Order of two Bloch levels at M in a hexagonal lattice with space group P3̄c1

A particle in the infinite continuum has H = −∇² + V, with

V = 0.5 C₁ − 0.8 C₂
C₁ = cos(x + 2z) + cos(y − 2z) + cos(x − y − 2z)
C₂ = [sin(2x − y) − sin(x − 2y) − sin(x + y)] sin z

The coordinates are the phases bᵢ·r of the cell's reciprocal basis, so ∇² = ∂x² + ∂x∂y + ∂y² + 0.25∂z², with energies in units of ħ²b₁²/2m. Reciprocal vectors G = (h, j, l) have integer entries, and |G|² = h² + hj + j² + 0.25l².

At Bloch vector k = (1/2, 0, 0), sector A is even under (x, y, z) → (−x, −y, −z) and (x, x − y, z + π). Sector B is even under (x, x − y, z + π), and odd under (−x, −x + y, −z + π). Bound their lowest levels, E_A and E_B, and Δ = E_B − E_A.

Bounds and percentage ranges are rounded outwards (lower limits down, upper ones up), and each term in a sum's upper bound is rounded up. Percentages and bounds on Δ come from the printed numbers.

Term by term V ≥ −(0.5×3 + 0.8×3) = −3.9, and subdividing the cell proves V ≥ v = −2.19.

Sector A has symmetrized waves of kinetic energy 0.25, 0.75, 1, …, of which eleven are needed.

function | kinetic energy t | mean square
f₁ = cos(x/2) | 0.25 | 1/2
f₂ = cos(x/2 + 2z) | 1.25 | 1/2
f₃ = cos(x/2 − y) cos 2z | 1.75 | 1/4
f₄ = cos(3x/2 − y + z) − cos(x/2 + y + z) | 2 | 1
f₅ = cos(3x/2 − y − z) − cos(x/2 + y − z) | 2 | 1
f₆ = cos(3x/2 − y − 2z) + cos(x/2 + y − 2z) | 2.75 | 1
f₇ = cos(3x/2 + 2z) | 3.25 | 1/2
f₈ = cos(3x/2 − 2y + z) − cos(x/2 − 2y − z) | 3.5 | 1
f₉ = cos(3x/2 − 2y − z) − cos(x/2 − 2y + z) | 3.5 | 1
f₁₀ = cos(5x/2 − y + z) − cos(3x/2 + y + z) | 5 | 1
f₁₁ = cos(5x/2 − y − z) − cos(3x/2 + y − z) | 5 | 1

C₁f₁ = (1/2) f₂ + f₃ + (1/2) f₆ + (1/2) f₇
C₂f₁ = −(1/4) f₄ + (1/4) f₅ + (1/4) f₈ − (1/4) f₉ − (1/4) f₁₀ + (1/4) f₁₁
Vf₁ = 0.25 f₂ + 0.5 f₃ + 0.2 f₄ − 0.2 f₅ + 0.25 f₆ + 0.25 f₇ − 0.2 f₈ + 0.2 f₉ + 0.2 f₁₀ − 0.2 f₁₁

So f₁ has energy θ = 0.25, and squared couplings (after normalization) w₂ = 0.25² = 0.0625, w₃ = 0.5²/2 = 0.125, w₄ = 0.2²×2 = 0.08, w₅ = 0.2²×2 = 0.08, w₆ = 0.25²×2 = 0.125, w₇ = 0.25² = 0.0625, w₈ = 0.2²×2 = 0.08, w₉ = 0.2²×2 = 0.08, w₁₀ = 0.2²×2 = 0.08 and w₁₁ = 0.2²×2 = 0.08. W = V − v is nonnegative with mean 2.19 in f₁, so Cauchy–Schwarz gives W ≥ |Wf₁⟩⟨Wf₁|/⟨f₁, Wf₁⟩ (Aronszajn). This rank-one term lifts the lowest level of −∇² + v from −1.94 to at least E, for any E between that and the next level, −1.44, at which Σ w/(t + v − E) ≤ 2.19²/(E + 1.94) − 2.19. At E = −1.45 the left side is 0.0625/0.51 + 0.125/1.01 + 0.16/1.26 + 0.125/2.01 + 0.0625/2.51 + 0.16/2.76 + 0.16/4.26 ≤ 0.123 + 0.124 + 0.127 + 0.063 + 0.025 + 0.058 + 0.038 = 0.558 and the right is at least 7.597, so E_A ≥ −1.45. V averages 0 in f₃, so f₁ + u f₃ has energy (0.25 + 0.5 u + 0.875 u²)/(1 + 0.5 u²), and u = −0.32 gives E_A ≤ 0.18.

Sector B starts at t = 0.25, 1, 1.25, …, of which eleven are needed.

function | t | mean square
g₁ = sin(x/2) | 0.25 | 1/2
g₂ = sin(x/2 + 2z) | 1.25 | 1/2
g₃ = cos(x/2 − y) sin 2z | 1.75 | 1/4
g₄ = sin(3x/2 − y + z) − sin(x/2 + y + z) | 2 | 1
g₅ = sin(3x/2 − y − z) − sin(x/2 + y − z) | 2 | 1
g₆ = sin(3x/2 − y − 2z) + sin(x/2 + y − 2z) | 2.75 | 1
g₇ = sin(3x/2 + 2z) | 3.25 | 1/2
g₈ = sin(3x/2 − 2y + z) + sin(x/2 − 2y − z) | 3.5 | 1
g₉ = sin(3x/2 − 2y − z) + sin(x/2 − 2y + z) | 3.5 | 1
g₁₀ = sin(5x/2 − y + z) − sin(3x/2 + y + z) | 5 | 1
g₁₁ = sin(5x/2 − y − z) − sin(3x/2 + y − z) | 5 | 1

C₁g₁ = −(1/2) g₂ + g₃ + (1/2) g₆ + (1/2) g₇
C₂g₁ = (1/4) g₄ − (1/4) g₅ + (1/4) g₈ − (1/4) g₉ − (1/4) g₁₀ + (1/4) g₁₁
Vg₁ = −0.25 g₂ + 0.5 g₃ − 0.2 g₄ + 0.2 g₅ + 0.25 g₆ + 0.25 g₇ − 0.2 g₈ + 0.2 g₉ + 0.2 g₁₀ − 0.2 g₁₁

Here θ = 0.25, and w₂ = 0.25² = 0.0625, w₃ = 0.5²/2 = 0.125, w₄ = 0.2²×2 = 0.08, w₅ = 0.2²×2 = 0.08, w₆ = 0.25²×2 = 0.125, w₇ = 0.25² = 0.0625, w₈ = 0.2²×2 = 0.08, w₉ = 0.2²×2 = 0.08, w₁₀ = 0.2²×2 = 0.08 and w₁₁ = 0.2²×2 = 0.08. Now W has mean 2.19, and E = −1.2 lies between −1.94 and −1.19. The sum is 0.0625/0.26 + 0.125/0.76 + 0.16/1.01 + 0.125/1.76 + 0.0625/2.26 + 0.16/2.51 + 0.16/4.01 ≤ 0.241 + 0.165 + 0.159 + 0.072 + 0.028 + 0.064 + 0.040 = 0.769, against 2.19²/0.74 − 2.19 ≥ 4.291, so E_B ≥ −1.2. V averages 0 in g₃, so g₁ + u g₃ has energy (0.25 + 0.5 u + 0.875 u²)/(1 + 0.5 u²), and u = −0.32 gives E_B ≤ 0.18.

So far −1.38 ≤ Δ ≤ 1.63, which leaves the order open. Now let P project on a sector's n functions of least kinetic energy, listed above or not. Ritz's upper bound ignores the rest. Schur's lower bound keeps the couplings to them, but lowers V to −2.19 among them. Aronszajn's lowers W = V + 2.19 ≥ 0 to WP(PWP)⁻¹PW, and also bounds the second level, which Temple's inequality needs.

sector | n | Ritz (upper) | Schur | Aronszajn | Temple | (upper − best lower)/splitting | time
A | 1 | 0.25 | −1.45 | −1.45 | no bound | 4459% | 5 ms
A | 3 | 0.25 | −1.10 | −0.98 | no bound | 3226% | 5 ms
A | 7 | 0.11 | −0.67 | −0.50 | no bound | 1600% | 6 ms
A | 16 | −0.02 | −0.23 | −0.20 | −2.52 | 472% | 7 ms
A | 37 | −0.117 | −0.132 | −0.131 | −0.374 | 37% | 11 ms
A | 83 | −0.1259 | −0.1274 | −0.1273 | −0.1702 | 3.7% | 28 ms
A | 185 | −0.127079 | −0.127098 | −0.127098 | −0.128090 | 0.050% | 0.1 s
A | 273 | −0.1270940 | −0.1270957 | −0.1270957 | −0.1272130 | 0.0045% | 0.2 s
B | 1 | 0.25 | −1.20 | −1.20 | no bound | 3803% | 5 ms
B | 4 | 0.20 | −0.75 | −0.62 | no bound | 2151% | 5 ms
B | 9 | 0.06 | −0.30 | −0.24 | −1.03 | 787% | 5 ms
B | 23 | −0.054 | −0.112 | −0.108 | −0.315 | 142% | 7 ms
B | 51 | −0.0849 | −0.0903 | −0.0899 | −0.1312 | 13% | 15 ms
B | 113 | −0.08881 | −0.08900 | −0.08899 | −0.09159 | 0.47% | 46 ms
B | 251 | −0.0889658 | −0.0889682 | −0.0889682 | −0.0890294 | 0.0063% | 0.2 s

Hence 0.0381258 ≤ Δ ≤ 0.0381299, and A is lower. The table's percentages take the splitting as 0.03812785. Among all the levels at this k (uncertified), E_A is band 1 and E_B is band 2.

First-order perturbation theory gives Δ = 0, missing the splitting. Second order gives 0.25 − 0.0625/1 − 0.125/1.5 − 0.16/1.75 − 0.125/2.5 − 0.0625/3 − 0.16/3.25 − 0.16/4.75 ≈ −0.14101 for A, which is provably too low, by 36% to 37% of |Δ|. For B it gives 0.25 − 0.0625/1 − 0.125/1.5 − 0.16/1.75 − 0.125/2.5 − 0.0625/3 − 0.16/3.25 − 0.16/4.75 ≈ −0.14101, which is provably too low, by 136% to 137% of |Δ|.

Against E_A ≈ −0.127, at n = 7 the Ritz value, 0.105, is 0.232 too high and the Schur bound, −0.665, is 0.538 too low. The omitted part of the state has mean kinetic energy 2.9 and mean potential −0.1 (uncertified), where the bound assumes −2.19. Giving every omitted function the least of their kinetic energies, 2, makes the Schur bound −0.987, which multiplies its error by 1.6. Using the floor −3.9 instead makes the Schur bound −2.063, which multiplies its error by 3.6.